Is there a gap in a qubit chain with the moves 0011 ↔ 0110 and 1001 ↔ 1100?

Each site of an infinite chain has the states |0⟩, |1⟩, and H = Σhᵢ, where hᵢ acts on 4 consecutive sites as P₁ + P₂ + P₃, with orthogonal projectors on
P₁: |0011⟩ − 2|0110⟩
P₂: |1001⟩ − 2|1100⟩
P₃: the span of |1000⟩, |1011⟩
Bound Δ, the infimum of the positive spectrum over all finite defects and domain walls between zero-energy states.

All bounds are rounded outwards (lower ones down, upper ones up). The percentage width comes from the printed bounds, as does the percentage after “at least”, which is rounded down.

The moves conserve the count N(1). Up to period 3, the repeating patterns on which no term acts are 0, 1 and 01.

Upper bounds. H maps a finite defect in such patterns only to other shapes and positions of it, and any positive level among these is at least Δ (z is the Bloch phase per step, tried at ±1). A search of hundreds of defects for low levels gave these examples:
- …000 11 000… and …000 1001 000… form a closed class, which travels in steps of 1. On it 5H = [[14−2z−2z⁻¹,−2], [−2,6]]. At z = 1 the lowest level is (8 − 2√2)/5 ≤ 1.035.
- …000 1 000… cannot move. On it H = 1.
- …111 00 111… and …111 0110 111… form a closed class, which travels in steps of 1. On it 5H = [[6−2z−2z⁻¹,−2], [−2,14]]. At z = 1 the lowest level is (8 − 2√10)/5 ≤ 0.3351.
- …000 1 1010… reaches more than 1000 shapes. Keeping 3, 10, 40, 200, 1000 of them, always adding the narrowest neighbour (widths up to 3, 5, 9, 13, 16), and minimizing ⟨H²⟩/⟨H⟩, which ignores zero modes, gives Δ ≤ 0.150, 0.0313, 0.018972, 0.018972, 0.018972.

On 5 sites, h₁+h₂ splits the strings on which it acts into connected classes:
00011 00110 01001 01100: [[1,−2,0,0], [−2,5,0,−2], [0,0,1,−2], [0,−2,−2,8]]/5, characteristic polynomial x(x − 1)(5x² − 10x + 1), eigenvalues 0, (5 − 2√5)/5, 1, (5 + 2√5)/5
00111 01101: [[1,−2], [−2,4]]/5, eigenvalues 0, 1
01000 (and 5 more with this spectrum): 1
10010 11000: [[1,−2], [−2,9]]/5, characteristic polynomial 5x² − 10x + 1, eigenvalues (5 − 2√5)/5, (5 + 2√5)/5
10011 10110 11001 11100: [[2,−2,−2,0], [−2,9,0,0], [−2,0,5,−2], [0,0,−2,4]]/5, characteristic polynomial 125x⁴ − 500x³ + 625x² − 250x + 16, eigenvalues 0.0784, 0.612, 1.39, 1.92

On 7 sites, h₁+h₂+h₃+h₄ has these lowest classes:
0000011 0000110 0001001 0001100 0010010 0011000 0100100 0110000: [[1,−2,0,0,0,0,0,0], [−2,5,0,−2,0,0,0,0], [0,0,1,−2,0,0,0,0], [0,−2,−2,9,0,−2,0,0], [0,0,0,0,1,−2,0,0], [0,0,0,−2,−2,14,0,−2], [0,0,0,0,0,0,1,−2], [0,0,0,0,0,−2,−2,13]]/5, characteristic polynomial (5x² − 10x + 1)(3125x⁶ − 21875x⁵ + 49000x⁴ − 37850x³ + 7985x² − 515x + 2), eigenvalues 0.00414, (5 − 2√5)/5, 0.129, 0.147, …
the 9 strings connected to 0000111: eigenvalues 0.0118, 0.130, 0.195, 0.459, …
0001110 0011010 0100011 0100110 0101001 0101100 0110010 0111000: [[1,−2,0,0,0,0,0,0], [−2,5,0,0,0,0,−2,0], [0,0,6,−2,0,0,0,0], [0,0,−2,6,0,−2,−2,0], [0,0,0,0,1,−2,0,0], [0,0,0,−2,−2,13,0,0], [0,−2,0,−2,0,0,9,−2], [0,0,0,0,0,0,−2,9]]/5, eigenvalues 0.0176, 0.130, 0.643, 1.00, …
the 9 strings connected to 0001111: eigenvalues 0.104, 0.131, 0.195, 0.460, …
0011111 0110111 (and 1 more with this spectrum): [[1,−2], [−2,9]]/5, characteristic polynomial 5x² − 10x + 1, eigenvalues (5 − 2√5)/5, (5 + 2√5)/5

Lower bounds. Let εₘ be the least nonzero level of m consecutive terms with open ends. Terms more than 3 apart commute, so their products are ≥ 0, and ‖h‖ ≤ 1. Squaring the block and adding its translates, as Knabe did, then gives Δ ≥ (mεₘ − 3²)/(m − 3), which no length below makes positive. More flexibly, a semidefinite program makes Σᵢⱼhᵢhⱼ/(m − |i − j|) − γΣhᵢ/m + Y⊗1 − 1⊗Y ≥ 0 on the block, where Y acts on the excited states of m − 1 terms, within each class of strings that they connect. Over all translates Y cancels and only distant products are missing, so H² ≥ γH and Δ ≥ γ.
m | largest matrix | εₘ ≥ | in the class of | unknowns in Y | γ | seconds
4 | 9 | 0.00414 | 0000011 | 108 | fails (≈ −0.43) | 0.04
5 | 18 | 0.00415 | 00000011 | 364 | 0.0169 | 0.3
6 | 36 | 0.00415 | 000000011 | 1247 | 0.018921 | 1
7 | 59 | 0.00415 | 0000000011 | – | not run | 0.05
8 | 98 | 0.00415 | 00000000011 | – | not run | 0.1
9 | 196 | 0.00415 | 000000000011 | – | not run | 0.3

What mattered at m = 6. Each version of that inequality is limited by a worst block state (uncertified), whose products at distance 0, 1, … add up to about the best γ, in units of its energy. With Y = 0 it has 60, 1, 24, 15, ≈0, <1% of its energy on successive terms, whereas Y forces equal shares.
version | % of its energy in the leading parts of h | products by distance | γ
Y = 0 | P₁: 76, P₃: 23, P₂: 1 | 1.000, 0.414, −1.042, −1.018, ≈0, ≈0 | none
no products beyond distance 3 | P₁: 53, P₂: 24, P₃: 23 | 1.0000, −0.4914, −0.2609, −0.2462 | 0.00147
full | P₁: 64, P₂: 30, P₃: 6 | 1.0000, −0.8094, −0.1897, 0.0147, 0.0032, 0.0002 | 0.018921

So 0.018921 ≤ Δ ≤ 0.018972, a width of 0.27% of the upper bound. The level ε₉ ≤ 0.00416, with ≈0, ≈0, ≈0, ≈0, <1, 2, 52, 10, 36% of its energy on successive terms, lies at least 78% below Δ: the ends put it inside the bulk gap.